Sums of squares for a spin-½ chain with XXZ, ZXX and ZZ terms

Each site n ∈ ℤ has a spin ½, with Pauli matrices Xₙ, Yₙ, Zₙ, and

H = Σₙ [−XₙXₙ₊₁Zₙ₊₂ − ZₙXₙ₊₁Xₙ₊₂ + ZₙZₙ₊₁].

Bound the ground-state energy per site, e, by writing H as a constant plus squares.

Bounds are rounded outwards (lower ones down, upper ones up), but values after ≈ are rounded to the nearest. Gaps come from the printed numbers.

Term by term, e ≥ −3. Anticommuting terms do better, with a term shared among its translates where that helps: (−0.5X₁X₂Z₃ + Z₂Z₃ − 0.5X₃X₄Z₅)² = 1.5 and (−(1/3)Z₁X₂X₃ − (1/3)Z₂X₃X₄ − (1/3)Z₃X₄X₅)² = 1/3, so e ≥ −√1.5 − √(1/3) ≥ −1.803.

A square A†A has a nonnegative mean, and a Pauli string's lies in [−1, 1]. Write ≃ for equality once summed over translates.
A = 5 + 3Z₂Z₃ − 3X₁X₂Z₃ − 3X₃X₄Z₅ has A†A = 52 + 30Z₂Z₃ − 30X₁X₂Z₃ − 30X₃X₄Z₅ ≃ 52 + 30Z₁Z₂ − 60X₁X₂Z₃.
B = 5 + 3Z₃Z₄ − 3Z₁X₂X₃ − 3Z₃X₄X₅ has B†B = 52 + 30Z₃Z₄ − 30Z₁X₂X₃ − 30Z₃X₄X₅ ≃ 52 + 30Z₁Z₂ − 60Z₁X₂X₃.
The summand of H is then ≃ (1/60) A†A + (1/60) B†B − 26/15, so e ≥ −26/15 ≈ −1.7333.

A better choice:
C = 6 + 2Z₁Z₂ + 2iX₂Y₃ − 2X₁X₂Z₃ − 5X₂X₃Z₄ has C†C = 73 + 24Z₁Z₂ + 20Z₃Z₄ − 8X₁X₃ − 24X₁X₂Z₃ + 8Y₁Y₂Z₃ − 8Z₁Y₂Y₃ − 60X₂X₃Z₄ ≃ 73 + 44Z₁Z₂ − 8X₁X₃ − 84X₁X₂Z₃ + 8Y₁Y₂Z₃ − 8Z₁Y₂Y₃.
D = 9 − 3iY₁X₂ + 3iY₂X₃ + 4Z₃Z₄ − 7Z₁X₂X₃ − 3Z₂X₃X₄ − 4Z₃X₄X₅ has D†D = 189 + 42Z₁Z₂ + 72Z₃Z₄ + 42X₁X₃ − 18X₂X₄ − 126Z₁X₂X₃ − 24Y₂Y₃Z₄ − 54Z₂X₃X₄ + 24Z₂Y₃Y₄ − 72Z₃X₄X₅ − 18Y₁Y₂X₃X₄ + 24Y₂Y₃X₄X₅ ≃ 189 + 114Z₁Z₂ + 24X₁X₃ − 24Y₁Y₂Z₃ − 252Z₁X₂X₃ + 24Z₁Y₂Y₃ + 6Y₁Y₂X₃X₄.
The summand of H is then ≃ (1/84) C†C + (1/252) D†D − 34/21 + (1/42) Z₁Z₂ − (1/42) Y₁Y₂X₃X₄, so e ≥ −34/21 − 1/42 − 1/42 = −5/3 ≈ −1.6667.

A better choice:
E = 12 + iX₁Y₂ + iY₁X₂ + Z₁Z₂ + 2iX₂Y₃ + 4Z₂Z₃ − 7X₁X₂Z₃ − 6X₂X₃Z₄ − 6X₃X₄Z₅ has E†E = 288 + 26Z₁Z₂ + 110Z₂Z₃ + 24Z₃Z₄ − 28X₁X₃ + 4Y₁Y₃ + 22Z₁Z₃ − 160X₁X₂Z₃ + 6Y₁Y₂Z₃ − 4Z₁Y₂Y₃ − 144X₂X₃Z₄ + 48Y₂Y₃Z₄ − 144X₃X₄Z₅ + 12X₁Z₂X₃Z₄ + 24X₂Z₃X₄Z₅ − 12Z₁Z₂X₃X₄Z₅ ≃ 288 + 160Z₁Z₂ − 28X₁X₃ + 4Y₁Y₃ + 22Z₁Z₃ − 448X₁X₂Z₃ + 54Y₁Y₂Z₃ − 4Z₁Y₂Y₃ + 36X₁Z₂X₃Z₄ − 12Z₁Z₂X₃X₄Z₅.
F = 9 − 2iY₁X₂ + 3iY₂X₃ − Z₂Z₃ + 5Z₃Z₄ − 7Z₁X₂X₃ − 4Z₂X₃X₄ − 3Z₃X₄X₅ has F†F = 194 + 42Z₁Z₂ − 18Z₂Z₃ + 90Z₃Z₄ + 28X₁X₃ − 24X₂X₄ − 10Z₂Z₄ − 4Y₁Y₂Z₃ − 126Z₁X₂X₃ − 14Z₁Y₂Y₃ − 30Y₂Y₃Z₄ − 72Z₂X₃X₄ + 40Z₂Y₃Y₄ − 54Z₃X₄X₅ + 6Z₂X₄X₅ − 16Y₁Y₂X₃X₄ + 18Y₂Y₃X₄X₅ ≃ 194 + 114Z₁Z₂ + 4X₁X₃ − 10Z₁Z₃ − 34Y₁Y₂Z₃ − 252Z₁X₂X₃ + 26Z₁Y₂Y₃ + 6Z₁X₃X₄ + 2Y₁Y₂X₃X₄.
G = 9 − 3iX₁Y₂ − 2iY₁X₂ + 7Z₁Z₂ + 6iX₂Y₃ − 2iY₂X₃ + 2Z₂Z₃ − 8X₂X₃Z₄ − Z₂X₃X₄ + X₃X₄Z₅ has G†G ≃ 253 + 246Z₁Z₂ + 16X₁X₃ − 8Y₁Y₃ − 4Z₁Z₃ − 2Z₁Z₄ − 138X₁X₂Z₃ + 40Y₁Y₂Z₃ − 46Z₁X₂X₃ − 84Z₁Y₂Y₃ − 14Z₁X₃X₄ + 6X₁X₂X₃X₄ − 60X₁Z₂X₃Z₄ − 4Y₁Y₂X₃X₄ + 14Z₁Z₂X₃X₄Z₅.
The summand of H is then ≃ 0.0019 E†E + 0.00377 F†F + 0.00108 G†G − 1.55182 + 0.00054 Z₁Z₂ + 0.02084 X₁X₃ + 0.00104 Y₁Y₃ + 0.00022 Z₁Z₃ + 0.00216 Z₁Z₄ + 0.00024 X₁X₂Z₃ − 0.01762 Y₁Y₂Z₃ − 0.00028 Z₁X₂X₃ + 0.0003 Z₁Y₂Y₃ − 0.0075 Z₁X₃X₄ − 0.00648 X₁X₂X₃X₄ − 0.0036 X₁Z₂X₃Z₄ − 0.00322 Y₁Y₂X₃X₄ + 0.00768 Z₁Z₂X₃X₄Z₅, so e ≥ −1.62354, after subtracting the sizes of the leftover strings.

Matrix-product states of bond dimension χ give e ≤ −1.216 (χ = 2), −1.311 (χ = 4), −1.343 (χ = 8) and −1.348 (χ = 16 to 32). From its unrounded means, the best has ⟨E†E⟩ = 43, ⟨F†F⟩ = 24.5 and ⟨G†G⟩ = 34. With their weights these contribute 0.082 + 0.092 + 0.037 = 0.211 to its excess of about 0.276 over −1.62354, and the leftover strings the rest. The best product state found has −1.010, which puts the correlation energy at about 0.338. Gaps to −1.348 below are fractions of that.

A semidefinite program finds the best squares built from all strings, of limited length, in a window of sites, with leftover terms of H bounded by their size:

most factors | most sites spanned | window | strings | e ≥ | gap | time
1 | 1 | 4 | 13 | −3 | 489% | 0.02 s
1 | 1 | 12 | 37 | −3 | 489% | 0.02 s
2 | 2 | 4 | 40 | −1.799 | 133% | 0.02 s
2 | 2 | 10 | 112 | −1.756 | 121% | 0.06 s
2 | 3 | 6 | 100 | −1.611 | 78% | 0.05 s
3 | 3 | 4 | 112 | −1.701 | 104% | 0.05 s
3 | 3 | 6 | 208 | −1.471 | 36% | 0.2 s
2 | 3 | 10 | 184 | −1.597 | 74% | 0.2 s
3 | 3 | 8 | 304 | −1.453 | 31% | 0.8 s
3 | 3 | 12 | 496 | −1.444 | 28% | 5 s
3 | 4 | 6 | 397 | −1.454 | 31% | 0.7 s
4 | 4 | 6 | 640 | −1.454 | 31% | 2 s

So −1.444 ≤ e ≤ −1.348. The lower bound comes from the row (3, 3, 12), by a separate certificate that is not printed.

uncertified mean | best row's optimum | trial state
XₙXₙ₊₁Zₙ₊₂ | 0.479 | 0.419
ZₙXₙ₊₁Xₙ₊₂ | 0.479 | 0.419
ZₙZₙ₊₁ | −0.486 | −0.510
XₙXₙ₊₂ | −0.117 | −0.097
YₙYₙ₊₂ | 0.220 | 0.163
ZₙZₙ₊₂ | 0.166 | 0.202
ZₙZₙ₊₃ | 0.167 | 0.123
YₙYₙ₊₁Zₙ₊₂ | 0.258 | 0.249
ZₙYₙ₊₁Yₙ₊₂ | 0.258 | 0.249